Where Temple's bound loses for ¹Σ⁺, ³Σ⁺ and ³Π in two electrons on charges 1/2, 1, 1/2 and 1/2 (line, R = 3 bohr)

Two electrons move in the continuum around fixed point charges: X(1), X(2), X(3) and X(4) lie on a line in that order, with spacing R, where R = 3. In atomic units Ĥ = h₁ + h₂ + 1/r₁₂, with h = −∇²/2 − (1/2)/r_X(1) − 1/r_X(2) − (1/2)/r_X(3) − (1/2)/r_X(4). Energies omit the Coulomb energy among the centres, (1/4)/3 + 2·(1/2)/3 + (1/4)/6 + (1/2)/6 + (1/4)/9 ≈ 0.569. The point group is C∞v, of whose rotations about the z axis only multiples of 45° are used to sort the states. In each of the sectors ¹Σ⁺ (totally symmetric), ³Σ⁺ and ³Π (transforming like x), the levels are E₀ ≤ E₁ ≤ …, with each multiplet counted once. How is a trial function's residual spread over kinetic energy, and what does weighting it gain?

Bounds are rounded outwards (lower ones and ρ down, upper ones up), and gaps and percentages come from the printed numbers. Gaps, w and w·m are rounded up, and shares of ‖r‖² down.

Certified lower bounds on the levels of h include −0.9214 (1σ), −0.6174 (2σ), −0.4905 (3σ), −0.4357 (1π), −0.3831 (4σ), −0.3124 (2π) and −0.2409 (3π). Their sums bound the levels of Ĥ, as the repulsion is positive. Bazley's projection, 1/r₁₂ ≥ (Q r₁₂ Q)⁻¹ with Q spanned by the pairs of 35 orbitals, restores part of it:

sector | some low configurations without repulsion | Bazley's E₀ ≥ | Bazley's E₁ ≥
¹Σ⁺ | (1σ)² −1.8428, 1σ 2σ −1.5388, 1σ 3σ −1.4119 | −1.3788 | −1.2527
³Σ⁺ | 1σ 2σ −1.5388, 1σ 3σ −1.4119, 1σ 4σ −1.3045 | −1.2983 | −1.1717
³Π | 1σ 1π −1.3571, 1σ 2π −1.2338, 1σ 3π −1.1623 | −1.1130 | −1.0764

For a normalized ψ of K symmetrized correlated Gaussians, λ = ⟨Ĥ⟩ is an upper bound and r = (Ĥ − λ)ψ is the residual. If λ < ρ ≤ E₁, then (Ĥ − E₀)(Ĥ − ρ) ≥ 0, which gives Temple's E₀ ≥ λ − ‖r‖²/(ρ − λ). Even with half its kinetic energy, h is certified to stay above −1.56. So with T the electrons' kinetic energy and any s > 0, Ĥ + c ≥ (T + s)/2 for c = 3.12 + s/2. Dividing the product by Ĥ + c discounts the residual's short wavelengths, and gives the weighted bound E₀ ≥ λ − μ(ρ + c)/(ρ − λ) for a certified μ ≥ 2⟨r|(T + s)⁻¹|r⟩. Both norms are rounded up far enough to cover the rounding of λ.

Both norms come from m(t) = ⟨r|exp(−tT)|r⟩, in which kinetic energies above about 1/t are damped: ‖r‖² = m(0), and μ must be at least 2∫exp(−st)m(t)dt over t > 0. That integrand is convex, so trapezoids overestimate it, and any μ ≥ Σ w·m will do. The weight w is exp(−st) times the lengths of the intervals beside t, with 2/s for the unbounded one. Each sector's first table has m for several bases, and that sum for the largest, all rounded up. Its second compares some smaller bases' gaps with their error, estimated by the height δ of their λ above the best one.

¹Σ⁺ has ρ = −1.253, s = 1 and c = 3.62:

t | m, K = 16 | m, K = 64 | m, K = 256 | w | w·m
0 | 0.157 | 0.0387 | 0.00655 | 2.00×10⁻⁵ | 1.31×10⁻⁷
2×10⁻⁵ | not computed | not computed | 0.00117 | 0.000100 | 1.17×10⁻⁷
0.0001 | not computed | not computed | 0.000453 | 0.000480 | 2.18×10⁻⁷
0.0005 | not computed | 0.00826 | 0.000135 | 0.00190 | 2.57×10⁻⁷
0.002 | 0.0648 | 0.00391 | 4.49×10⁻⁵ | 0.00949 | 4.27×10⁻⁷
0.01 | 0.0276 | 0.00120 | 1.25×10⁻⁵ | 0.0476 | 5.95×10⁻⁷
0.05 | 0.00970 | 0.000312 | 3.35×10⁻⁶ | 0.181 | 6.07×10⁻⁷
0.2 | 0.00296 | 8.38×10⁻⁵ | 8.27×10⁻⁷ | 0.778 | 6.44×10⁻⁷
1 | 0.000417 | 9.44×10⁻⁶ | 8.03×10⁻⁸ | 1.04 | 8.36×10⁻⁸

The sum is at most 3.08×10⁻⁶. With μ = 3.08×10⁻⁶ and λ = −1.3670985 the gap is 3.08×10⁻⁶·2.367/0.1140985 ≤ 0.0000639, against Temple's 0.00655/0.1140985 ≤ 0.0575. So E₀ ∈ [−1.3671624, −1.3670985].

K | λ | δ | ‖r‖² | μ | Temple gap/δ | weighted gap/δ
2 | −1.308 | 0.0591 | 0.380 | 0.0745 | 117 | 54
4 | −1.335 | 0.0321 | 0.276 | 0.0449 | 105 | 40
8 | −1.355 | 0.0121 | 0.239 | 0.0190 | 194 | 36

³Σ⁺ has ρ = −1.172, s = 1 and c = 3.62:

t | m, K = 16 | m, K = 64 | m, K = 256 | w | w·m
0 | 0.145 | 0.0319 | 0.00571 | 2.00×10⁻⁵ | 1.15×10⁻⁷
2×10⁻⁵ | not computed | not computed | 0.000792 | 0.000100 | 7.92×10⁻⁸
0.0001 | not computed | not computed | 0.000264 | 0.000480 | 1.27×10⁻⁷
0.0005 | not computed | 0.00567 | 8.40×10⁻⁵ | 0.00190 | 1.60×10⁻⁷
0.002 | 0.0587 | 0.00255 | 3.30×10⁻⁵ | 0.00949 | 3.14×10⁻⁷
0.01 | 0.0236 | 0.000810 | 1.03×10⁻⁵ | 0.0476 | 4.91×10⁻⁷
0.05 | 0.00787 | 0.000252 | 2.89×10⁻⁶ | 0.181 | 5.24×10⁻⁷
0.2 | 0.00225 | 6.93×10⁻⁵ | 7.34×10⁻⁷ | 0.778 | 5.72×10⁻⁷
1 | 0.000335 | 6.82×10⁻⁶ | 7.30×10⁻⁸ | 1.04 | 7.60×10⁻⁸

The sum is at most 2.46×10⁻⁶. With μ = 2.46×10⁻⁶ and λ = −1.2954328 the gap is 2.46×10⁻⁶·2.448/0.1234328 ≤ 0.0000488, against Temple's 0.00571/0.1234328 ≤ 0.0463. So E₀ ∈ [−1.2954816, −1.2954328].

K | λ | δ | ‖r‖² | μ | Temple gap/δ | weighted gap/δ
1 | −1.187 | 0.108 | 0.337 | 0.130 | 208 | 196
2 | −1.248 | 0.0474 | 0.331 | 0.0538 | 92 | 37
4 | −1.268 | 0.0274 | 0.237 | 0.0309 | 90 | 29
8 | −1.285 | 0.0104 | 0.183 | 0.0159 | 156 | 33
16 | −1.2924 | 0.00303 | 0.145 | 0.00551 | 397 | 37

³Π has ρ = −1.077, s = 1 and c = 3.62 (its Gaussians also reach ³Φ, which Bazley's bound puts above −1.0764):

t | m, K = 16 | m, K = 64 | m, K = 256 | w | w·m
0 | 0.0808 | 0.0271 | 0.00455 | 0.000100 | 4.55×10⁻⁷
0.0001 | not computed | not computed | 0.000299 | 0.000500 | 1.50×10⁻⁷
0.0005 | not computed | 0.00325 | 0.000111 | 0.00190 | 2.11×10⁻⁷
0.002 | 0.0185 | 0.00153 | 5.38×10⁻⁵ | 0.00949 | 5.11×10⁻⁷
0.01 | 0.00839 | 0.000508 | 2.15×10⁻⁵ | 0.0476 | 1.03×10⁻⁶
0.05 | 0.00373 | 0.000174 | 7.96×10⁻⁶ | 0.181 | 1.45×10⁻⁶
0.2 | 0.00127 | 5.71×10⁻⁵ | 2.66×10⁻⁶ | 0.778 | 2.07×10⁻⁶
1 | 0.000219 | 8.25×10⁻⁶ | 4.15×10⁻⁷ | 1.04 | 4.32×10⁻⁷

The sum is at most 6.31×10⁻⁶. With μ = 6.31×10⁻⁶ and λ = −1.110580 the gap is 6.31×10⁻⁶·2.543/0.033580 ≤ 0.000478, against Temple's 0.00455/0.033580 ≤ 0.136. So E₀ ∈ [−1.111058, −1.110580].

K | λ | δ | ‖r‖² | μ | Temple gap/δ | weighted gap/δ
2 | −1.079 | 0.0316 | 0.282 | 0.0367 | 4462 | 1477
4 | −1.095 | 0.0156 | 0.192 | 0.0141 | 684 | 128
8 | −1.1046 | 0.00598 | 0.130 | 0.00784 | 788 | 121
16 | −1.1088 | 0.00178 | 0.0808 | 0.00263 | 1427 | 118

At most 2.72 m(t) of ‖r‖² can lie at kinetic energies T < 1/t, so the rest lies higher. That share is shown for the largest basis, using a lower bound on its ‖r‖². The table also gives the factors by which the error and the two norms fall as K grows, and the enclosure's width relative to the ionization energy (the ion's ground energy, from a separate trial function, less this level's upper bound: −0.921 + 1.367 = 0.446 for ¹Σ⁺, −0.921 + 1.295 = 0.374 for ³Σ⁺, −0.921 + 1.110 = 0.189 for ³Π).

sector | share of ‖r‖² | K | δ falls by | μ by | ‖r‖² by | width | seconds for the largest basis
¹Σ⁺ | 1 − 2.72·0.000453/0.00654 ≥ 81% at T > 10000 | 2 → 8 | 4.9 | 3.9 | 1.6 | 0.014% | 61
³Σ⁺ | 1 − 2.72·0.000264/0.00570 ≥ 87% at T > 10000 | 4 → 16 | 9.0 | 5.6 | 1.6 | 0.013% | 60
³Π | 1 − 2.72·0.000299/0.00454 ≥ 82% at T > 10000 | 4 → 16 | 8.8 | 5.4 | 2.4 | 0.25% | 96